Gap of an XYZ ferromagnet at its factorizing field on the Lieb lattice

Spins ½ sit on the Lieb lattice (each corner site has 4 neighbours; each edge site has 2 neighbours). H sums a term h over the bonds: P + Q, where P projects on 2|↑↑⟩ − 3|↓↓⟩ and Q on the singlet. Bound the least nonzero level Δ in the limit of large tori.

All bounds are rounded outwards (lower ones down, upper ones up). The percentage width comes from the printed bounds.

In Pauli matrices, h = 1/2 − (25/52)XX′ − (1/52)YY′ − (5/52)(Z + Z′). The two uniform products of |↑⟩ ± (√6/3)|↓⟩ have zero energy, and overlap by 1/5 per site. This H also governs the second moments of a random circuit of Haar gates on sites of dimension 5.

Upper bounds. Call one ground state's spin 0 and the orthogonal spin 1. Then h gives 01 the energy 25/26 and 11 the energy 1/13, with amplitude −1/26 for 01 ↔ 10 and −√6/13 for 01 ↔ 11. Waves of a few flips become orthogonal to both ground states on large tori. One flip spread evenly over all sites costs 8/3 × 12/13 = 32/13. The normalized uniform waves of one flip on corner sites, one flip on edge sites and two on bonds have the matrix [[50/13,−√2/13,−2√6/13], [−√2/13,25/13,−2√3/13], [−2√6/13,−2√3/13,51/13]], whose lowest level gives Δ ≤ 1.88. The best one-flip Bloch wave found gives Δ ≤ 1.92. Bloch waves of all configurations within 1 move of one flip (7 per cell, 0.04 s) give 1.88, and 97.9% of the best one's weight is on single flips. Allowing up to 5 moves gains nothing in the first 3 digits.

Lower bounds come from H² ≥ γH. In H², products of disjoint bonds are ≥ 0, and adjacent ones obey {h,h′} ≥ −c(h + h′), with c set by the worse parity sector of three spins:
on ↑↑↑, ↓↓↑, ↓↑↓, ↑↓↓: h + h′ = [[16,−12,0,−12], [−12,31,−13,0], [0,−13,26,−13], [−12,0,−13,31]]/26, {h,h′} = [[128,−252,312,−252], [−252,468,−403,313], [312,−403,338,−403], [−252,313,−403,468]]/676, c = 5/26
Also h² = h. So each bond is left with γ = 1 − 4 × 5/26, and Δ ≥ 3/13.

Knabe's argument squares the star of bonds at each site, which counts each adjacent pair once and each h² twice. The star of 4 at corner sites has gap ≥ 0.917 (a root of 676x³ − 3796x² + 6321x − 3126) and the star of 2 at edge sites has gap 21/26. Then each bond is left with γ = 0.917 + 21/26 − 1, and Δ ≥ 0.724.
The octagons of bonds have gap ≥ 1.289. Square each instead, with weight 1/2 so that no product is overcounted, correct the count of h², and pay c for the adjacent pairs left over. Then each bond is left with γ = 1 × 1.289 − 2 × 5/26, and Δ ≥ 0.904.

A semidefinite program instead splits H² − γH, sharing out its nearby products and each P and Q among clusters so that every cluster's operator is ≥ 0:
clusters added | shapes so far | unknown weights | Δ ≥ | seconds
three connected sites | 2 | 4 | 0.230 | 0.02
a site with its neighbours and all their mutual bonds | 3 | 7 | 0.725 | 0.04
loops of 8 sites | 4 | 15 | 1.50 | 0.5
all connected sets of 4 | 6 | 27 | 1.50 | 0.5
all connected sets of 5 | 11 | 69 | 1.68 | 0.6
Without the products of disjoint bonds, the last row would give 0.726.

So 1.68 ≤ Δ ≤ 1.88, a width of 11% of the upper bound.